Weighted clusters for the spin-1/2 ring-exchange model on a modulated square lattice, J = (0.4, 0.4, 1, 0.2), K = 0.5

Spins 1/2 sit on an infinite square lattice with a periodic pattern of couplings. Its 2D cell has four sites (A, B1, B2, C), and B1(−1,0) is B1 shifted by (−1,0) cells. Each cell's eight bonds form four symmetry classes:
class 1, J₁ = 0.4: A–B1, A–B2 (making three-site paths)
class 2, J₂ = 0.4: A–B1(−1,0), A–B2(1,0) (making three-site paths)
class 3, J₃ = 1: B1–C, B2–C(0,−1) (making three-site paths)
class 4, J₄ = 0.2: B1–C(1,0), B2–C(−1,−1) (making three-site paths)
H = Σ J Sᵢ·Sⱼ + K Σ R counts each bond once, with K = 0.5 and ħ = 1. Each cell has a term R on the ring A–B1–A(1,0)–B2(1,0). It is the cyclic permutation of the four spins plus its inverse. Bound the ground-state energy per site, e.

Bounds are rounded outwards (lower ones down, upper ones up). Unless stated otherwise, gaps and percentages come from the printed numbers.

Let c₁, c₂, c₃, c₄ be the means of ⟨S·S⟩ over each class and r that of ⟨R⟩ over the rings. Then e = 0.2 c₁ + 0.2 c₂ + 0.5 c₃ + 0.1 c₄ + 0.125 r. One bond has S·S = −3/4, 1/4 at total spin 0, 1, with levels −0.3, 0.1 in classes 1 and 2; −0.75, 0.25 in class 3; −0.15, 0.05 in class 4. R lies between −2 and 2. Term by term, e ≥ −0.3 − (1/2) × 0.75 − (1/2) × 0.15 − (1/4) × 1 = −1.0000.

Any state bounds e from above. These repeat a unit along the given cell vectors, perhaps with commuting or disjoint gates on top, so that interval arithmetic can evaluate them on the infinite lattice.
optimized unit | repeated by | e ≤
four unentangled spins | (1,0) (0,1) | −0.25 + 10⁻⁶
one 16-site cluster | (3,−1) (1,1) | −0.3859
one 16-site cluster joined by three 4-site and two 2-site gates | (2,0) (0,2) | −0.4142

For Anderson's cluster bound, spread one cell's total couplings, 0.8 for c₁, 0.8 for c₂, 2 for c₃, 0.4 for c₄ and 0.5 for r, over the matching terms in a cluster, to make an operator W. Averaged over its symmetry copies, ⟨W⟩ = 4e in the ground state, so e ≥ λ/4 for its lowest eigenvalue λ. The weights can be tuned, and other terms added with weights that cancel over equivalent places, since neither changes that average. These are four of 34 clusters tried with tuned weights, each the best trade-off of bound and simplicity in its size range, except IV, picked as a weaker contrast:
I, a square with four of its eight neighbours: A, B1, A(1,0), B2(1,0), C, C(1,−1), C(1,0), C(0,−1)
II, a square with six of its eight neighbours: A, B1, C, B1(−1,0), A(−1,0), B2, A(1,0), B2(1,0), B2(0,1), C(−1,0)
III, A with its four neighbours and eight further sites: A, B1(−1,0), B2(1,0), B1, B2, A(1,0), A(−1,0), C, C(0,−1), C(−1,0), C(1,−1), B1(0,−1), B2(0,1)
IV, C with its four neighbours and eight further sites: C, B1(−1,0), B2(1,1), B1, B2(0,1), A, A(0,1), C(1,0), C(−1,0), A(−1,0), A(1,1), B2, B1(0,1)

The table has certified lower bounds on e, with the number of free weights in brackets. The gap is from a row's best bound to the best trial state's energy, relative to 0.4455, that state's depth below the infinite-temperature energy 0.03125.
cluster | sites | bonds by class | equal weights | tuned weights | added pair terms | added four-site terms | gap | seconds
I | 8 | 2+2+2+2 | −0.5226 | none free | −0.5215 (1) | none free | 24% | <0.1
II | 10 | 4+4+3+2 | −0.5530 | −0.5027 (10) | −0.4961 (18) | not run | 18% | 0.2
III | 13 | 4+4+6+4 | −0.5258 | −0.4894 (5) | −0.4858 (8) | not run | 16% | 1
IV | 13 | 6+4+4+4 | −0.5711 | −0.5360 (5) | −0.5266 (8) | not run | 25% | 1
On III, tuned weights close 33% of the gap from −0.5258 and added pair terms 3.2%. The 10 sites of II beat the 13 of IV by 0.0305.

Number the sites of III from 1 to 13. Each row's terms share its weight evenly.
for | terms | equal weight | mean in a ground state of that W | tuned weight
c₁ | 1–4, 1–5 | 0.4 | −0.180 | 0.6
c₁ | 2–7, 3–6 | 0.4 | −0.230 | 0.2
c₂ | 1–2, 1–3 | 0.4 | −0.064 | 0.57
c₂ | 4–6, 5–7 | 0.4 | −0.466 | 0.23
c₃ | 2–10, 3–11 | 2/3 | −0.496 | 0.47
c₃ | 4–8, 5–9 | 2/3 | −0.192 | 1.1
c₃ | 8–13, 9–12 | 2/3 | −0.675 | 0.43
c₄ | 2–8, 3–9 | 0.2 | −0.100 | 0.41
c₄ | 10–13, 11–12 | 0.2 | −0.154 | −0.01
r | 1–4–6–3, 7–2–1–5 | 0.5 | −1.535 | 0.5
Equal weights let c₃ be −0.675 on 8–13 but −0.192 on the equivalent 4–8. Tuning gives these two terms the weights 0.22 and 0.55, and both means become −0.454 in a mixture of the tuned W's lowest states. For total Sᶻ = 1/2, 3/2, 5/2, 7/2, 9/2, W's lowest levels are −1.9574, −1.9236, −1.8642, −1.6120, −1.0249, and no other sector goes below the least of them. With these rounded weights, interval Cholesky factorization proves W ≥ −1.9575, so e ≥ −0.4894.

That optimum still tells apart operators that the lattice makes equivalent. Added terms equalize the sets (a), (b) and (c) in turn.
set | added terms | mean just before its turn | weight
(a) | S·S on 2–9, 3–8 | −0.106 | 0.2
(a) | S·S on 4–11, 5–10 | −0.181 | −0.2
(b) | S·S on 1–8, 1–9 | 0.048 | 0.1
(b) | S·S on 6–11, 7–10 | 0.020 | −0.1
(c) | S·S on 1–10, 1–11 | 0.031 | −0.12
(c) | S·S on 6–8, 7–9 | 0.048 | 0.12
The ten earlier weights are now 0.58, 0.22, 0.61, 0.19, 0.46, 0.99, 0.55, 0.45, −0.05, 0.5. With this rounding, W ≥ −1.9431, so e ≥ −0.4858, a gain of 0.0036. With unrounded weights, the three steps bring 78%, 15% and 7% of the gain.

So −0.4858 ≤ e ≤ −0.4142, which is 0.1642 to 0.2358 below the unentangled state's −0.25. Diagonalizing 20 sites with periods (3,−1) (2,1) gives an uncertified −0.4520.
uncertified mean | optimum of cluster III | best trial state | difference × coefficient in e
c₁ | −0.2261 | −0.2131 | 0.0026
c₂ | −0.2264 | −0.2120 | 0.0029
c₃ | −0.4409 | −0.4106 | 0.0152
c₄ | −0.1172 | −0.1334 | −0.0016
r | −1.3047 | −0.8848 | 0.0525
The last column adds up to 0.0716, which is cluster III's gap.

Retuning cluster III, without added terms, at other values of K gives these bounds, beside some of its uncertified means:
K | e ≥ | r
−0.1 | −0.4035 | 0.58
0.1 | −0.3883 | −0.10
0.3 | −0.4283 | −1.13
0.7 | −0.5556 | −1.35
0.9 | −0.6241 | −1.39
1.3 | −0.7650 | −1.43
Used as a trial state at another K, the original ground state has energy e + (0.25 r)(K − 0.5), which can't be below that row's bound. Since e ≤ −0.4142, K = 1.3 gives r ≥ (−0.7650 + 0.4142)/0.2 ≥ −1.754 and K = 0.1 gives r ≤ (−0.3883 + 0.4142)/(−0.1) ≤ −0.259.